A one-dimensional cluster A₂B with contact forces

The real line holds two bosons A of mass 5 and one particle B of mass 3. H = Σpᵢ²/2mᵢ + Σgᵢⱼδ(xᵢ − xⱼ) over three pairs (ħ = 1), where g(AA) = −1 and g(AB) = −4. Is A₂B stable, and where is the bottom E of its spectrum?

Decimal bounds, including those on the margin of stability, are rounded outwards (lower ones down, upper ones up). Percentages come from the printed bounds.

A pair of reduced mass μ has the cusp exp(−κ|x|), with κ = −μg: κ(AA) = 1 × 5/2 = 5/2 and κ(AB) = 4 × 15/8 = 15/2. So A₂ is bound at −½ × 5/2 × 1 = −5/4 and AB is bound at −½ × 15/2 × 4 = −15.

Hall–Post: the internal kinetic energy is the sum of the pairs' relative ones with weights (mᵢ + mⱼ)/13, and each weight divides that pair's energy. That gives E ≥ −(5/4)/(10/13) − 2 × 15/(8/13) = −403/8 = −50.3750.

Barta: E is at least the least Hψ/ψ of any positive ψ. The product ψ of the three cusps cancels every δ, and decays in each gap at the rate a = Σκ of the pairs spanning it. With vᵢ = −∂ᵢ ln ψ/mᵢ, the two orderings up to reflection have
ordering | a | v | Hψ/ψ = −Σ½mv² | probability
AAB | 10, 15 | −2, −1, 5 | −10 − 5/2 − 75/2 = −50 | 4/7
ABA | 10, 10 | −2, 0, 2 | −10 − 10 = −20 | 3/7
The least value, in AAB, proves E ≥ −50. The probabilities go as 1/Πa, halved for ABA with no separate mirror image, and averaging gives E ≤ −260/7 ≤ −37.1428.

The v need not be a gradient. Squaring ∂ᵢ + mᵢvᵢ proves E ≥ −max Σ½mv² whenever the separation speeds of two neighbours, before and after their exchange, add up to at least −2g: 2 for AA and 8 for AB. The optimum rounds to this, with v reversed and negated in mirror images.
ordering | v | Σ½mv²
AAB | −1.82, −0.82, 4.39 | 38.87015
ABA | −2.79, 0, 2.79 | 38.9205
In AAB, for instance, AA has 2 × 1 = 2 and AB has 5.21 + 2.79 = 8 with ABA. Hence E ≥ −38.9205.

For an upper bound, let the rate in a gap depend freely on the two groups that it separates: a = 11.2 for A–AB and 13.9 for B–A₂.
ordering | probability | v | Σ½mv² | contacts Σga
AAB | 0.6171 | −2.24, −0.54, 139/30 | 45.47 | −11.2 − 55.6 = −66.8
ABA | 0.3829 | −2.24, 0, 2.24 | 25.09 | −44.8 − 44.8 = −89.6
The unrounded entries give E ≤ −37.8623, and sums of 3, 8 and 24 such functions, with identical particles told apart and then symmetrized, give −38.0962, −38.1731 and −38.1845 (0.78 s).

Against E ≤ −38.1845, relative gaps are 32% for Hall–Post, 31% for Barta and 1.8% for the unrounded v, whose bound is −38.8863 (8 ms). Uncertified, the optimum's multipliers (and the trial state) give probability 0.679 (0.637) to AAB and 0.321 (0.363) to ABA, while ⟨δ⟩ is 6.17 (6.70) for AA and 8.95 (8.71) for AB.

Thresholds are −15 for A + AB and −5/4 for B + A₂. So A₂B is stable, by at least 23.1845 and at most 23.8863, against A + AB.